The best order of 7 unequal ions in a linear harmonic trap

7 classical particles move on the x axis: 4 of kind A (charge q = 1, trap energy 1.5x²) and 3 of kind B (charge q = 2, trap energy 0.5x²). A pair at distance r adds qq′/r. Find the order in the ground state, and enclose its energy E₀.

Bounds, including the cost of other orders, are rounded outwards (lower ones down, upper ones up), and the closest rival's energy down and its slack up. Percentages come from the printed bounds.

Clusters first. Write each trap energy as kx²/2. The k total 15, so Lagrange's identity bounds the trap energy below by Σ_pairs kk′r²/30, and each pair can be minimized alone.
pair | number | energy | best r | minimum
AA | 6 | (3/10)r² + 1/r | 1.186 | 1.2651
AB | 12 | (1/10)r² + 2/r | 2.154 | 1.3925
BB | 3 | (1/30)r² + 4/r | 3.915 | 1.5326
So E₀ ≥ 28.89. The sum of a triple's three such pair energies has the minimum (certified as below) AAA 4.235 (×4), AAB 4.230 (×18), BAB 4.327 (×12), BBB 5.130 (×1). Each pair lies in 5 triples, and dividing the total by 5 gives E₀ ≥ 30.02. The 35 clusters of 4, divided by 10, give 31.27. The 21 clusters of 5, divided by 10, give 32.56.

In a fixed order each pair energy is convex in x′ − x, so it lies above its tangent at trial positions, a constant force qq′/r². The particles then decouple. With G the net force on one from the others, minimizing kx²/2 − Gx gives E ≥ E_trial − Σ (kx − G)²/(2k) for that whole order. Take BAAAABB at −2.4, −1.1, −0.5, 0.1, 0.7, 1.7, 3.1. For each later particle, a row gives the distance, the pair energy and the force on that particle.
B₁ | 1.3, 1.538, 1.183 | 1.9, 1.053, 0.554 | 2.5, 0.8, 0.32 | 3.1, 0.645, 0.208 | 4.1, 0.976, 0.238 | 5.5, 0.727, 0.132
A₂ | 0.6, 1.667, 2.778 | 1.2, 0.833, 0.694 | 1.8, 0.556, 0.309 | 2.8, 0.714, 0.255 | 4.2, 0.476, 0.113
A₃ | 0.6, 1.667, 2.778 | 1.2, 0.833, 0.694 | 2.2, 0.909, 0.413 | 3.6, 0.556, 0.154
A₄ | 0.6, 1.667, 2.778 | 1.6, 1.25, 0.781 | 3, 0.667, 0.222
A₅ | 1, 2, 2 | 2.4, 0.833, 0.347
B₆ | 1.4, 2.857, 2.041
particle | G | kx | slack
B₁ | −2.635 | −2.4 | 0.0276
A₂ | −2.966 | −3.3 | 0.0186
A₃ | −0.707 | −1.5 | 0.105
A₄ | 0.011 | 0.3 | 0.0139
A₅ | 1.642 | 2.1 | 0.0350
B₆ | 1.646 | 1.7 | 0.00146
B₇ | 3.009 | 3.1 | 0.00414
The rows' pair energies sum to 5.739 + 4.246 + 3.965 + 3.584 + 2.833 + 2.857, and the trap adds 12.070. The minimum for BAAAABB is therefore in [35.08, 35.30].

trial for BAAAABB | lower | upper | gap/E₀
equal spacing 0.9 from −2.5, matched to the equilibrium | 18 | 39 | 60%
equilibrium rounded to 0.1 | 35.08 | 35.30 | 0.62%
equilibrium rounded to 0.01 | 35.2525 | 35.2554 | 0.0082%
equilibrium rounded to 0.001 | 35.254975 | 35.255070 | 0.00027%
Measured from the final upper bound, the cluster bounds leave 18%, 15%, 11% and 7.6%.

The closest rival, BAAABAB, taken at −2.53, −1.15, −0.56, −0.01, 0.72, 1.4, 2.76, has the unbalanced forces −0.002, 0.001, 0.1, −0.097, −0.082, 0.091, −0.002, so it can't go below its energy less its slack, 37.998 − 0.008 = 37.99. Certifying all 19 orders (up to reflection) at their equilibria, in interval arithmetic, took 0.04 s. The table has the lowest 14 and the highest two.
rank | order | spacings | E, at least
1 | BAAAABB | 1.38, 0.60, 0.55, 0.58, 1.00, 1.39 | 35.255062
2 | BAAABAB | 1.38, 0.59, 0.54, 0.73, 0.69, 1.36 | 37.99
3 | BAABAAB | 1.37, 0.58, 0.67, 0.67, 0.58, 1.37 | 38.74
4 | ABAAABB | 0.68, 0.79, 0.55, 0.57, 1.01, 1.38 | 39.78
5 | AAAABBB | 0.61, 0.54, 0.54, 0.81, 1.11, 1.32 | 40.27
6 | AABAABB | 0.59, 0.64, 0.69, 0.56, 1.00, 1.37 | 41.48
7 | AAABABB | 0.60, 0.53, 0.67, 0.68, 1.00, 1.35 | 41.66
8 | ABAABAB | 0.66, 0.79, 0.54, 0.73, 0.67, 1.35 | 42.74
9 | ABBAAAB | 0.63, 0.91, 0.71, 0.53, 0.58, 1.38 | 43.26
10 | ABABAAB | 0.65, 0.78, 0.67, 0.65, 0.57, 1.37 | 43.70
11 | AABABAB | 0.58, 0.63, 0.69, 0.73, 0.66, 1.35 | 44.64
12 | AAABBAB | 0.59, 0.52, 0.65, 0.87, 0.64, 1.34 | 45.09
13 | AABBAAB | 0.57, 0.61, 0.84, 0.64, 0.56, 1.37 | 45.84
14 | ABAABBA | 0.65, 0.78, 0.53, 0.71, 0.90, 0.62 | 48.17
18 | AABBABA | 0.56, 0.60, 0.82, 0.64, 0.77, 0.63 | 51.14
19 | AABBBAA | 0.55, 0.58, 0.81, 0.81, 0.58, 0.55 | 53.59
The first equilibrium's energy is at most 35.255063. So 35.255062 ≤ E₀ ≤ 35.255063, and the ground state is BAAAABB. Any inequivalent order costs at least 2.7 more, about 7.7% of E₀.